Two-dimensional H in a harmonic wire, odd in z: finding a lower bound with a short, complete proof

An electron moves in the xz plane at distance r from a charge 1 fixed at the origin, and at distance ρ from the z axis. A harmonic trap centred on the origin has frequency 0 along z and 0.2 across. E is the lowest level that is odd in z. In atomic units
  H = −∇²/2 + V, with V = ρ²/50 − 1/r.
A large variational calculation gives a computed E, which guides the searches but is not used in the proofs. The task is to prove a lower bound without a basis set, and to find an upper bound.

The configurations are 0 ≤ ρ ≤ r. The lowest state is unique and has no nodes beyond those that its symmetry forces, so it is χ times a function of r and ρ², where χ = z. As ∇²χ = 0, ∇²(χf) = χΔf, where Δf = ∇²f + 2∇χ·∇f/χ. Then, off the axis,
  |∇r|² = 1, |∇ρ|² = 1, ∇r·∇ρ = ρ/r, Δr = 3/r, Δρ = 0.

The local energy of φ = χ exp(−S) is
  W = Hφ/φ = V + ΔS/2 − |∇S|²/2.
For any state ψ of this form, integration by parts gives ⟨ψ|H − W|ψ⟩ = ∫|∇ψ − ψ∇φ/φ|²/2 ≥ 0, so E ≥ inf W (Barta's inequality). Here S must be finite inside the region. It may have cusps, but no kink across a line, which would add a delta function to W. To be checked by hand, the proof must be short, so allow at most 20 terms in the numerator of W minus a constant, as one fraction in r and ρ. Limits are for ε → 0⁺. Proved bounds are rounded outwards, the window comes from the printed bounds, and its percentage is rounded up.

A beam search adds simple terms to S one at a time, within that limit, with constants sized from the variational calculation. At each step it keeps up to three forms of S, judged by their gap to the computed E and the length of the numerator, and in all it tries about 120. The steps below retrace the start of the winning form, and show in hindsight that all but the last fall short of the final bound. Each new term is compared with others that are picked afterwards, from those that do clearly worse, or from the best few of those that are too long for the search.

Start with S = αr, for which
  W = (3α − 2)/(2r) − α²/2 + ρ²/50.
A search over simple configurations finds a few that bound inf W from above.
  At r = ε, ρ = ε (at the origin, perpendicular to the axis), εW tends to C₁ = 3α/2 − 1, which must not be negative.
  At r = 1/ε, ρ = 0 (far away, along the axis), W tends to W₁ = −α²/2.
So inf W ≤ W₁ + C₁/2 = −α²/2 + 3α/4 − 1/2 = −7/32 − (4α − 3)²/32. Whatever the coefficients, that is at most −0.218.

Some candidates for a term βf, with all the coefficients optimized (computed):
  f | terms in the numerator | best β | inf W
  ρ²/(3 + ρ²) | 11 | 0.054 | −0.211
  ρ⁴/(r³(1 + r)) | 24 | no gain (meaning under about 1% of what is left to gain)
  ln(3 + ρ²) | 7 | 0.070 | −0.208
  r²ρ²/(5 + r²) | 21 | 0.054 | −0.196
  ρ⁴/r³ | 8 | no gain
  ρ² | 4 | 0.025 | −0.205
  r/(2 + ρ²) | 15 | no gain
The winning form has f = ρ², for which Δf = 2, so that S = αr + βρ².
The winning form has two more terms, ρ²/(5 + r) and ln(5 + r), which raise inf W to about −0.1855 (computed). But no short proof is found beyond this step, so stop here.
This step's optimum has α ≈ 0.677 and β ≈ 0.0247. To leave room to round the coefficients, aim for E ≥ −0.207.

Round the coefficients to fractions one at a time, optimizing the rest again. Repeat with larger denominators, and keep the shortest proof found. With S = 27r/40 + ρ²/40,
  ∂S/∂r = 27/40
  ∂S/∂ρ = ρ/20
  ΔS = 81/(40r) + 1/20
Multiply W + 0.207 by D = 16000r, which is positive, one part at a time:
  D(V + 0.207) = −16000 + 3312r + 320rρ²
  DΔS/2 = 16200 + 400r
  D|∇S|²/2 = 3645r + 540ρ² + 20rρ²
  N = D(W + 0.207) = 200 + 67r − 540ρ² + 300rρ²
Put r = ρ + v, with ρ ≥ 0 and v ≥ 0. Then
  N = 200 + 67ρ + 67v − 540ρ² + 300ρ³ + 300ρ²v = 12(4 − 3ρ)² + 4ρ(7 − 6ρ)² + 156ρ(1 − ρ)² + 8 + 3ρ + 67v + 300ρ²v
In the final forms, every term is a product of squares and of factors that are nonnegative in the allowed ranges, so W ≥ −0.207 everywhere, and E ≥ −0.207.

For an upper bound, try ψ = χP exp(−S), with S = αr and P a polynomial. With the parameters optimized (computed), a constant polynomial gives −0.1747.
For one more term in it, eight candidates are tried. The best, and a few of those that do clearly worse, would give:
  rρ²: −0.1795
  r⁴: −0.1760
  ρ²: −0.1817
Keep ρ².

Take S = 5r/7 and P = 33 − ρ². By the variational principle E ≤ ⟨WP² + |∇P|²/2⟩/⟨P²⟩, where ⟨X⟩ is the mean of X with weight |χ|² exp(−2S). Here
  W = V + ΔS/2 − |∇S|²/2 = 1/(14r) − 25/98 + ρ²/50
  P² = 1089 − 66ρ² + ρ⁴
  |∇P|²/2 = 2ρ²
Averaged over directions with weight |χ|², ρ² → r²/4, ρ⁴ → r⁴/8 and ρ⁶ → 5r⁶/64. The radial integral has the weight r³, with r from 0 to ∞. Every integrand is then a polynomial times an exponential, and ∫rⁿ exp(−kr) = n!/kⁿ⁺¹. This gives ⟨1/r⟩ = 10/21, ⟨ρ²/r⟩ = 7/10, ⟨ρ²⟩ = 49/20, ⟨ρ⁴/r⟩ = 1029/200, ⟨ρ⁴⟩ ≈ 25.21 and ⟨ρ⁶⟩ ≈ 555.9.
With the exact means, ⟨P²⟩ ≈ 952.51 and ⟨WP² + |∇P|²/2⟩ ≈ −172.78, which proves E ≤ −0.1813.

Together, −0.207 ≤ E ≤ −0.1813, a window of 0.0257. The continuum for this symmetry starts at 0.1, so the state is bound, and the window is at most 9.2% of its binding energy.